Does a stack of four dielectric layers reflect at every angle up to 90°?

An infinite stack of period 1 has thicknesses d = 0.1, 0.1, 0.3 and 0.5 and permittivities ε = 12.5, 2.5, 16 and 5. Let ν be the period over the vacuum wavelength, and λ = (2πν)². Light that has angle θ in vacuum obeys −(p u′)′ = λ w u, with p = 1 and w = ε − sin²θ for TE waves, or p = 1/ε and w = 1 − sin²θ/ε for TM waves. The first gap runs from ν₁ to ν₂. Is any frequency in it for both polarizations and all θ ≤ 90°?

Bounds are rounded outwards (lower ones down, upper ones up). Percentages come from the printed numbers.

As θ grows w falls, so by min–max every edge rises, and only ν₂ at 0° and ν₁ at 90° matter. At 0° the two polarizations have the same bands, so start there with TE. The edges are the two lowest antiperiodic eigenvalues λⱼ = 1/xⱼ, and by Hadamard's theorem the period's transfer matrix has (2 + tr T)/4 = Π(1 − λxⱼ). A layer with r = d/p, m = wd and φ² = λrm multiplies (u, pu′) by [[cos φ, r sin φ/φ], [−λm sin φ/φ, cos φ]]. The running product T is a power series with exact rational coefficients, shown here cut short and rounded:

through layer | r | m | T₁₁ | T₁₂ | T₂₁ | T₂₂
1 | 0.1 | 1.25 | 1 − 0.0625λ + 0.00065104λ² | 0.1 − 0.0020833λ | −1.25λ + 0.026042λ² | 1 − 0.0625λ + 0.00065104λ²
2 | 0.1 | 0.25 | 1 − 0.2λ + 0.0045833λ² | 0.2 − 0.01λ | −1.5λ + 0.058333λ² | 1 − 0.1λ + 0.0020833λ²
3 | 0.3 | 4.8 | 1 − 1.37λ + 0.36048λ² | 0.5 − 0.256λ | −6.3λ + 3.2503λ² | 1 − 1.78λ + 0.43888λ²
4 | 0.5 | 2.5 | 1 − 5.145λ + 3.5633λ² | 1 − 1.5627λ | −8.8λ + 11.134λ² | 1 − 3.655λ + 2.5169λ²

The full, unrounded product has
(2 + tr T)/4 ≈ 1 − 2.2 λ + 1.52004 λ² − 0.416809 λ³ + 0.0609044 λ⁴ − 0.00551016 λ⁵ + …

The xⱼ are the Green's operator's eigenvalues, all positive, and Newton's identities give its traces sₙ = Σ xⱼⁿ:
s₁ = Σr Σm/4 = 1×8.8/4 = 2.2
s₂ ≈ 2.2 s₁ − 1.52004 × 2 ≈ 1.79992
s₃ ≈ 2.2 s₂ − 1.52004 s₁ + 0.416809 × 3 ≈ 1.86616
s₄ ≈ 2.2 s₃ − 1.52004 s₂ + 0.416809 s₁ − 0.0609044 × 4 ≈ 2.04296
s₅ ≈ 2.2 s₄ − 1.52004 s₃ + 0.416809 s₂ − 0.0609044 s₁ + 0.00551016 × 5 ≈ 2.30166

Since x₁ ≤ s₁, ν₁ ≥ 0.107 (Lyapunov, Krein). The ratio sₙ/sₙ₋₁ bounds x₁ from below, being a weighted mean of the xⱼ. Likewise the roots of (s₃ − xs₂)(s₅ − xs₄) = (s₄ − xs₃)² are Ritz values, and bound x₁ and x₂ from below. From these s₂ to s₅, x² − 1.6973x + 0.62473 ≈ 0, so x₁ ≥ 1.1576 and x₂ ≥ 0.539. Each leaves less of s₅ for the other: x₁⁵ + x₂⁵ ≤ s₅, with x₂ ≤ x₁, gives x₁ ≤ 1.1768 and x₂ ≤ 0.741. The exact traces confirm all four. Without rounding, in terms of ν = 1/(2π√x), and ending at other traces, against a true gap of about 0.051855 (uncertified, from the roots of 2 + tr T):

last trace | ν₁ | ν₂ | share of the gap proved
1 | ≥ 0.107 | ≥ 0.151 | none
2 | [0.137, 0.176] | ≥ 0.163 | none
3 | [0.143, 0.157] | ≥ 0.166 | 17.4%
4 | [0.1455, 0.1512] | [0.172, 0.354] | 40.1%
5 | [0.1467, 0.1480] | [0.184, 0.217] | 69.4%
6 | [0.14708, 0.14721] | [0.1955, 0.2014] | 93.1%
7 | [0.1471214, 0.1471315] | [0.19840, 0.19933] | 98.9%
8 | [0.1471248, 0.1471257] | [0.19889, 0.19904] | 99.8%
9 | [0.1471250, 0.1471252] | [0.198967, 0.198988] | 99.97%

For TM at 90°:

through layer | r | m | T₁₁ | T₁₂ | T₂₁ | T₂₂
1 | 1.25 | 0.092 | 1 − 0.0575λ + 0.00055104λ² | 1.25 − 0.023958λ | −0.092λ + 0.0017633λ² | 1 − 0.0575λ + 0.00055104λ²
2 | 0.25 | 0.06 | 1 − 0.088λ + 0.00149λ² | 1.5 − 0.048333λ | −0.152λ + 0.0060533λ² | 1 − 0.14λ + 0.0026167λ²
3 | 4.8 | 0.28125 | 1 − 1.4926λ + 0.33004λ² | 6.3 − 2.8128λ | −0.43325λ + 0.19668λ² | 1 − 1.2369λ + 0.28157λ²
4 | 2.5 | 0.4 | 1 − 3.0757λ + 1.7902λ² | 8.8 − 9.4717λ | −0.83325λ + 1.0770λ² | 1 − 4.2569λ + 2.4868λ²

The full, unrounded product has
(2 + tr T)/4 ≈ 1 − 1.83315 λ + 1.0692624 λ² − 0.24866680 λ³ + 0.030917826 λ⁴ − 0.0023867442 λ⁵ + …

s₁ = Σr Σm/4 = 8.8×0.83325/4 = 1.83315
s₂ ≈ 1.83315 s₁ − 1.0692624 × 2 ≈ 1.2219141
s₃ ≈ 1.83315 s₂ − 1.0692624 s₁ + 0.24866680 × 3 ≈ 1.0258339
s₄ ≈ 1.83315 s₃ − 1.0692624 s₂ + 0.24866680 s₁ − 0.030917826 × 4 ≈ 0.90613285
s₅ ≈ 1.83315 s₄ − 1.0692624 s₃ + 0.24866680 s₂ − 0.030917826 s₁ + 0.0023867442 × 5 ≈ 0.82329799

From these s₂ to s₅, x² − 1.393145x + 0.4280190 ≈ 0, so x₁ ≥ 0.93572 and x₂ ≥ 0.457. Then x₁ ≤ 0.95716 and x₂ ≤ 0.639. The exact traces confirm all four. Without rounding, in terms of ν = 1/(2π√x), and ending at other traces, against a true gap of about 0.05077:

last trace | ν₁ | ν₂ | share of the gap proved
1 | ≥ 0.117 | ≥ 0.166 | none
2 | [0.151, 0.195] | ≥ 0.180 | none
3 | [0.158, 0.174] | ≥ 0.182 | 15.8%
4 | [0.1611, 0.1684] | [0.187, 0.400] | 36.6%
5 | [0.1626, 0.1646] | [0.199, 0.236] | 67.8%
6 | [0.16325, 0.16346] | [0.2103, 0.2169] | 92.3%
7 | [0.163325, 0.163343] | [0.21349, 0.21449] | 98.8%
8 | [0.1633315, 0.1633330] | [0.21401, 0.21416] | 99.8%
9 | [0.1633320, 0.1633322] | [0.214088, 0.214110] | 99.97%

So ν₁ at 90° lies in [0.1633320, 0.1633322] for TM, and nine traces likewise put it in [0.15382, 0.15383] for TE, against [0.198967, 0.198988] for ν₂ at 0°. Hence 0.1633322 < ν < 0.198967 is in the gap throughout, which is 69% of the gap proved at 0°.